An organic radical with 8 nuclei, in a field

An electron spin 1/2 has H = 100 Sᶻ + Σ A S·I (model values, MHz) with 1 × ¹H (I = 1/2, A = 60), 2 × ¹H (I = 1/2, A = 40), 1 × ¹⁴N (I = 1, A = 2) and 4 × ¹H (I = 1/2, A = −20). Bound the lowest energy E at M = Sᶻ + Σ Iᶻ = −2, 0 and 1.

Bounds are rounded outwards (lower ones down, upper ones up), and the pieces' minima and the coefficients in Hψ/ψ are rounded down. Gains and percentages come from the printed bounds.

A star of bonds has no sign problem, so by Perron–Frobenius each group's total spin K is maximal in the lowest state, K = (1/2, 1, 1, 2). Give each a piece A S·K + βSᶻ − μm, with m = Sᶻ + Kᶻ. These sum to H − μM if Σβ = 100 + 3μ, and then E ≥ μM + the sum of their minima. Their lower Breit–Rabi levels are −A/4 − μm − ½√(A²(K+½)² + 2Aβm + β²), or AK/2 ± β/2 − μm in the stretched states m = ±(K+½). With μ = 0, β = (61, 37, 2, 0) gives E ≥ −57.782 − 50.153 − 2.562 − 20.000 = −130.497 at every M.

Barta's bound is E ≥ min Hψ/ψ for any ψ > 0, with the off-diagonal elements made negative. View a group as 2K qubits with n up, and take ψ = Π zⁿ. To the diagonal energy, flip-flops add −Σ|A|z(2K − n)/2 with the electron up, and −Σ|A|n/(2z) with it down.

M = −2. The basis state Sᶻ = −1/2, Kᶻ = (1/2, 1, −1, −2) gives E ≤ −(100 + 60×1/2 + 40×1 − 2×1 + 20×2)/2 = −104. With μ = −10 the minima are:
  A = 60, β = 65.8, at m = 0: −15 − ½√(60² + 65.8²) ≥ −59.525
  A = 40, β = 42, at m = 1/2: −10 + 5 − ½√(60² + 1680 + 42²) ≥ −46.965
  A = 2, β = −7.8, at m = −1/2: −0.5 − 5 − ½√(3² + 15.6 + 7.8²) ≥ −10.122
  A = −20, β = −30, at m = −5/2 (stretched): −20 + 15 − 25 ≥ −30.000
So E ≥ −59.525 − 46.965 − 10.122 − 30.000 + 20 = −126.612. With z = (2.1, 2.1, 0.035, 0.25), Hψ/ψ is at least:
  electron up, Σn = 2: −123.07 + 93n₁ + 62n₂ + 1.035n₃ − 7.5n₄, least at (0, 0, 0, 2): −138.07
  electron down, Σn = 3: −34 − 44.286n₁ − 29.524n₂ − 29.572n₃ − 30n₄, least at (1, 0, 0, 2): −138.286
So E ≥ −138.286 by Barta. Diagonalizing 23 states certifies [−113.5250, −113.5249], with ⟨Kᶻ⟩ ≈ (0.46, 0.96, −1.00, −1.97).

M = 0. The basis state Sᶻ = −1/2, Kᶻ = (1/2, 1, 1, −2) gives E ≤ −(100 + 60×1/2 + 40×1 + 2×1 + 20×2)/2 = −106. With μ = −0.7 the minima are:
  A = 60, β = 61, at m = 0: −15 − ½√(60² + 61²) ≥ −57.782
  A = 40, β = 37, at m = 1/2: −10 + 0.35 − ½√(60² + 1480 + 37²) ≥ −49.803
  A = 2, β = 3, at m = 1/2: −0.5 + 0.35 − ½√(3² + 6 + 3²) ≥ −2.600
  A = −20, β = −3.1, at m = −5/2 (stretched): −20 + 1.55 − 1.75 ≥ −20.200
So E ≥ −57.782 − 49.803 − 2.600 − 20.200 = −130.385. With z = (1.9, 1.9, 1.9, 1), Hψ/ψ is at least:
  electron up, Σn = 4: −142.8 + 87n₁ + 58n₂ + 2.9n₃, least at (0, 0, 0, 4): −142.8
  electron down, Σn = 5: −34 − 45.79n₁ − 30.527n₂ − 1.527n₃, least at (1, 2, 2, 0): −143.898
So E ≥ −143.898 by Barta. Diagonalizing 34 states certifies [−115.3297, −115.3296], with ⟨Kᶻ⟩ ≈ (0.46, 0.96, 1.00, −1.97).

M = 1. The basis state Sᶻ = −1/2, Kᶻ = (1/2, 1, 1, −1) gives E ≤ −(100 + 60×1/2 + 40×1 + 2×1 + 20×1)/2 = −96. With μ = 4 the minima are:
  A = 60, β = 54, at m = 0: −15 − ½√(60² + 54²) ≥ −55.361
  A = 40, β = 30, at m = 1/2: −10 − 2 − ½√(60² + 1200 + 30²) ≥ −49.750
  A = 2, β = 2, at m = 1/2: −0.5 − 2 − ½√(3² + 4 + 2²) ≥ −4.562
  A = −20, β = 26, at m = −3/2: 5 + 6 − ½√(50² + 1560 + 26²) ≥ −23.410
So E ≥ −55.361 − 49.750 − 4.562 − 23.410 + 4 = −129.083. With z = (1.8, 1.8, 8.1, 1.9), Hψ/ψ is at least:
  electron up, Σn = 5: −184.2 + 84n₁ + 56n₂ + 9.1n₃ + 9n₄, least at (0, 0, 1, 4): −139.1
  electron down, Σn = 6: −34 − 46.667n₁ − 31.112n₂ − 1.124n₃ + 4.736n₄, least at (1, 2, 2, 1): −140.403
So E ≥ −140.403 by Barta. Diagonalizing 31 states certifies [−108.514, −108.513], with ⟨Kᶻ⟩ ≈ (0.45, 0.94, 1.00, −0.96).

Each bound's distance from the upper end of E's enclosure, relative to that end's gain below the basis state. The last two bounds optimize a log ψ that is quadratic in the n's:
M | gain | pieces | Barta | quadratic, lower | quadratic, upper
−2 | 9.5249 | 137% | 260% | −113.5277 (0.029%) | −113.5245 (<0.01%)
0 | 9.3296 | 161% | 306% | −115.387 (0.62%) | −115.3289 (<0.01%)
1 | 12.513 | 164% | 255% | −111.35 (23%) | −108.487 (0.21%)